A correlation in the Ising model with couplings of both signs on the prismatic pentagonal lattice with two types of bond

The infinite prismatic pentagonal lattice has sites A, B and C in each cell (x,y). With a bare letter meaning cell 0, the bonds of type 1 are the translates of A–B, A–B(−1,0), A–C(0,−1) and B–C; those of type 2 are the translates of C–C(1,0). Each site has a spin + or −, and δᵢⱼ is 1 for equal spins and 0 otherwise. The Boltzmann weight has a factor (4/3)^δᵢⱼ for each bond of type 1 and (1/3)^δᵢⱼ for each bond of type 2. Up to a shift of the energy's zero, that is H = −ΣJσᵢσⱼ with βJ₁ = 0.144 and βJ₂ = −0.549. Bound ⟨δᵢⱼ⟩ on sites C and C(1,0), averaged over the lattice's symmetries, in any periodic Gibbs state.

Bounds are rounded outwards (lower ones down, upper ones up), and the gaps between them come from the printed numbers.

Averaging over lattice symmetries and reversing all spins keeps a state Gibbs. In a Gibbs state any finite set of free sites has Boltzmann probabilities given its boundary (the Dobrushin–Lanford–Ruelle equations), but the boundary's distribution is unknown. So any quantity's average lies between its least and greatest conditional mean, and terms that average to zero by symmetry may be added to it first. The tables give these conditional means, with one boundary state for each distinct row of means, and in each ⟨X⟩ is the wanted average.

Let site 0 = C be free, with the boundary 1 = A(0,1), 2 = B, 3 = C(1,0), 4 = C(−1,0). Take X = (δ₀₃ + δ₀₄)/2.
boundary | odds +:− | X
++++ | 16:81 | 16/97
+++− | 16:9 | 1/2
++−− | 16:1 | 1/17
+−++ | 1:9 | 1/10
X is least at ++−−, so ⟨X⟩ ≥ 1/17. X is greatest at +++−, so ⟨X⟩ ≤ 1/2.

Let sites 0 = C and 1 = C(1,0) be free, with the boundary 2 = A(0,1), 3 = B, 4 = C(−1,0), 5 = A(1,1), 6 = B(1,0), 7 = C(2,0). Take X = δ₀₁ and Y = (δ₀₄ + δ₁₇)/2. By symmetry ⟨X⟩ = ⟨Y⟩.
boundary | odds ++:+−:−+:−− | X | Y | X + (7/8)(X − Y) | X − (4/7)(X − Y)
++++++ | 256:1296:1296:729 | 985/3577 | 1552/3577 | 0.137 | 187/511
+++++− | 256:144:1296:81 | 0.190 | 0.176 | 0.202 | 0.182
++++−+ | 16:144:81:81 | 97/322 | 257/644 | 0.216 | 0.357
++++−− | 16:16:81:9 | 25/122 | 57/244 | 0.180 | 0.221
+++−−+ | 16:256:81:144 | 160/497 | 369/994 | 0.279 | 0.350
+++−−− | 144:256:729:144 | 0.22624 | 0.31422 | 0.149 | 0.277
++−++− | 256:144:144:9 | 265/553 | 153/553 | 0.656 | 0.363
++−+−+ | 16:144:9:9 | 25/178 | 43/356 | 0.158 | 0.129
++−+−− | 16:16:9:1 | 17/42 | 9/28 | 0.478 | 0.357
++−−−+ | 16:256:9:16 | 32/297 | 25/297 | 305/2376 | 0.094
+−++−+ | 1:9:9:9 | 5/14 | 5/14 | 0.357 | 0.357
+−++−− | 1:1:9:1 | 1/6 | 1/6 | 0.167 | 0.167
X + (7/8)(X − Y) is least at ++−−−+, so ⟨X⟩ ≥ 305/2376. X − (4/7)(X − Y) is greatest at ++++++, so ⟨X⟩ ≤ 187/511.

Using every such identity gives a linear program for the boundary states' probabilities. Each row below adds one set of free sites, which replaces any that it contains. Gaps are relative to |⟨δᵢⱼ⟩ − 1/2|, the distance from random states, which is 0.249 at the Monte Carlo estimate ⟨δᵢⱼ⟩ ≈ 0.251.
region added | unknowns | ⟨δᵢⱼ⟩ ≥ | ⟨δᵢⱼ⟩ ≤ | gap | time
each single site | 8 | 0.081 | 0.500 | 168% | 0.02 s
B(−1,0), A | 11 | 0.092 | 0.500 | 164% | 0.01 s
C(0,−1), A | 16 | 0.099 | 0.500 | 161% | 0.02 s
C, C(1,0) | 30 | 0.163 | 0.360 | 79% | 0.03 s
A, B, A(1,0) | 34 | 0.164 | 0.359 | 78% | 0.04 s
B(0,−1), C(0,−1), A | 38 | 0.165 | 0.359 | 78% | 0.03 s
B(−1,0), A, B, A(1,0) | 48 | 0.166 | 0.358 | 77% | 0.05 s
C(0,−1), C(1,−1), A, B, A(1,0) | 70 | 0.166 | 0.358 | 77% | 0.08 s
C(1,−1), A, B, A(1,0), B(1,0), A(2,0) | 86 | 0.166 | 0.358 | 77% | 0.1 s
B(0,−1), C(0,−1), A(1,−1), B(1,−1), C(1,−1), A, A(1,0) | 108 | 0.167 | 0.358 | 77% | 0.3 s

In row 9, the range is [0.131, 0.426] from one region and its own symmetries alone, the same with identities between single sites and [0.166, 0.358] with those between pairs. With the weight (4/3)^(δᵢⱼ) changed to w^(δᵢⱼ), row 9 gives [0.166, 0.358] at w = 11/10, [0.166, 0.358] at w = 6/5, [0.169, 0.361] at w = 5/3 and [0.187, 0.385] at w = 5/2.